Lehmann's bounds on three ¹A₁g levels of two electrons on five charges 3/4 (centred square, R = 2.5 bohr)

Two electrons move in the continuum around fixed point charges: X(2), X(3), X(4) and X(5) go round a square, at a distance R from X(1) at its centre, where R = 2.5. In atomic units Ĥ = h₁ + h₂ + 1/r₁₂, with h = −∇²/2 − (3/4)/r_X(1) − (3/4)/r_X(2) − (3/4)/r_X(3) − (3/4)/r_X(4) − (3/4)/r_X(5). Energies omit the Coulomb energy among the centres, 4·(9/16)/2.5 + 4·(9/16)/3.536 + 2·(9/16)/5 ≈ 1.761. The point group is D4h, with X(1) at (0, 0, 0) and X(2) at (2.50, 0, 0) and the others placed by symmetry. In the sector ¹A₁g (totally symmetric), the levels are E₀ ≤ E₁ ≤ …, with each multiplet counted once. Enclose the lowest few together.

Energy bounds are rounded outwards (lower ones and ρ down, upper ones up), and certified gaps are rounded up. Heights above E₀ and their percentages come from the printed bounds.

The states of h below −0.329 are counted by the eigenvalues above 1 of its Birman–Schwinger kernel. Expanding that in 1425 Sturmians, with a bound on the rest, shows that eigenvalue number 29 is at most 0.973, so there are only 28: 5×a₁g + 5×eu + 2×b₁g + 3×a₂u + 2×b₂g + 2×eg + b₂u + b₁u. Gaussian orbitals |i⟩ approximate those, and 2×eu + 2×a₁g + b₂g + eg more allow for correlation. Bounds on their residuals prove h ≥ Σ eᵢ|i⟩⟨i| − 0.329(1 − P), where P projects on all 37. These are the main ones used below, with their radius about the centre of charge, their mean inverse distance from each kind of centre (which shows where they sit) and their e:

orbital | √⟨r²⟩ | ⟨1/r_X(1)⟩ | ⟨1/r_X(2)⟩ | e
1a₁g | 1.87 | 0.83 | 0.41 | −1.4694
1eu | 2.73 | 0.44 | 0.43 | −1.1165
1b₁g | 3.13 | 0.36 | 0.45 | −0.9094
2a₁g | 3.22 | 0.60 | 0.37 | −0.8666
3a₁g | 4.1 | 0.29 | 0.26 | −0.6166
4a₁g | 6.1 | 0.29 | 0.21 | −0.4775
5a₁g | 7.4 | 0.18 | 0.17 | −0.3706

Without repulsion a configuration has its bare energy, the sum of its e. A state with an electron outside P is only known to lie above −1.4694 − 0.329 = −1.7984, a ceiling on every bound from these orbitals. Bazley's projection restores part of the repulsion: by Cauchy–Schwarz, 1/r₁₂ is at least the operator that is (Q r₁₂ Q)⁻¹ on a set Q of configurations and 0 elsewhere, so that replacement lowers every level.

Alone in Q, a configuration is lifted by 1/⟨r₁₂⟩, which is less than its true ⟨1/r₁₂⟩, while the others stay at their bare energies. The lowest few are:

sector | configuration | bare | ⟨r₁₂⟩ | bare + 1/⟨r₁₂⟩ | ⟨1/r₁₂⟩
¹A₁g | (1a₁g)² | −1.4694 − 1.4694 = −2.9388 | 2.405 | −2.52 | 0.546
¹A₁g | 1a₁g 2a₁g | −1.4694 − 0.8666 = −2.3360 | 3.271 | −2.03 | 0.477
¹A₁g | (1eu)² | −1.1165 − 1.1165 = −2.2330 | 3.434 | −1.94 | 0.434
¹A₁g | 1a₁g 3a₁g | −1.4694 − 0.6166 = −2.0860 | 4.244 | −1.85 | 0.287
¹A₁g | 1a₁g 4a₁g | −1.4694 − 0.4775 = −1.9469 | 5.927 | −1.78 | 0.238
¹A₁g | 1a₁g 5a₁g | −1.4694 − 0.3706 = −1.8400 | 7.170 | −1.70 | 0.177
¹A₁g | (1b₁g)² | −0.9094 − 0.9094 = −1.8188 | 4.051 | −1.57 | 0.349

That projection supplies a ρ ≤ Eₙ. Take the lowest n Ritz functions ψ of K correlated Gaussians, with upper bounds λ and residuals r = (Ĥ − λ)ψ. If their matrix of (Ĥ − x)(Ĥ − ρ) has k negative eigenvalues, then at least k levels lie between x and ρ, so Eₙ₋ₖ > x. That is Lehmann's bound. Even with half its kinetic energy, h is certified to stay above −1.84. So with T the electrons' kinetic energy and any s > 0, Ĥ + c ≥ (T + s)/2 for c = 3.68 + s/2. Dividing the product by Ĥ + c gives a weighted bound, in which (ρ + c)μ takes the place of ‖r‖² when x is near λ, for a certified μ ≥ 2⟨r|(T + s)⁻¹|r⟩. For comparison, "one by one" estimates the gap from applying that to single functions from the top down, each taking as its ρ the better of the result for the level above and Bazley's bound on it.

¹A₁g has 7·8/2 (a₁g⊗a₁g) + 7·8/2 (eu⊗eu) + 2·3/2 (b₁g⊗b₁g) + 3·4/2 (a₂u⊗a₂u) + 3·4/2 (b₂g⊗b₂g) + 3·4/2 (eg⊗eg) + 1·2/2 (b₂u⊗b₂u) + 1·2/2 (b₁u⊗b₁u) = 79 configurations. With Q made from the lowest orbitals:

orbitals | size of Q | E₀ ≥ | E₁ ≥ | E₂ ≥ | E₃ ≥
1 | 1 | −2.5231 | −2.3360 | −2.2330 | −2.0860
3 | 2 | −2.5140 | −2.3360 | −2.0860 | −1.9469
4 | 3 | −2.5134 | −2.3360 | −2.0860 | −1.9469
5 | 5 | −2.5026 | −2.0860 | −1.9967 | −1.9469
7 | 7 | −2.5005 | −2.0860 | −1.9965 | −1.9469
12 | 13 | −2.4985 | −1.9912 | −1.9469 | −1.8806
17 | 24 | −2.4962 | −1.9862 | −1.8838 | −1.8400
28 | 47 | −2.4953 | −1.9842 | −1.8825 | −1.8299
32 | 62 | −2.4929 | −1.9774 | −1.8811 | −1.8293
37 | 79 | −2.4896 | −1.9708 | −1.8797 | −1.8279

Take n = 3, ρ = −1.828, s = 1 and c = 4.18. In brackets is each Ritz value's gap to its weighted lower bound, with both rounded outwards:

K | λ₀ | λ₁ | λ₂ | seconds
3 | −2.405 (no bound) | −1.875 (no bound) | −1.810 (no bound) | 0.4
6 | −2.455 (1.467) | −1.911 (0.970) | −1.835 (0.749) | 0.9
12 | −2.471 (0.456) | −1.939 (0.585) | −1.859 (0.469) | 2.0
24 | −2.477 (0.015) | −1.950 (0.258) | −1.8707 (0.1884) | 5.9
48 | −2.4784 (0.0033) | −1.953 (0.029) | −1.8738 (0.0561) | 17
96 | −2.47879 (0.00047) | −1.9543 (0.0039) | −1.8743 (0.0087) | 57

At K = 96, the certified gaps compare with the estimates from the matrix's diagonal alone:

level | ‖r‖²/(ρ − λ) | unweighted gap | μ(ρ + c)/(ρ − λ) | weighted gap | one by one
E₀ | 0.0302/0.65079 ≈ 0.046 | 0.054 | 0.000128·2.352/0.65079 ≈ 0.00046 | 0.00047 | 0.00055
E₁ | 0.0281/0.1263 ≈ 0.22 | 0.49 | 0.000204·2.352/0.1263 ≈ 0.0038 | 0.0039 | 0.0063
E₂ | 0.0256/0.0463 ≈ 0.55 | 0.29 | 0.000170·2.352/0.0463 ≈ 0.0086 | 0.0087 | 0.0086

level | leading configurations (uncertified) | best enclosure | height above E₀
E₀ | (1a₁g)² 89%, 1a₁g 2a₁g 6% | [−2.47926, −2.47879] | —
E₁ | 1a₁g 2a₁g 59%, (1eu)² 16% | [−1.9582, −1.9543] | [0.52059, 0.52496] (±0.42%)
E₂ | (1eu)² 44%, 1a₁g 3a₁g 31% | [−1.8797, −1.8743] (Bazley's) | [0.59909, 0.60496] (±0.49%)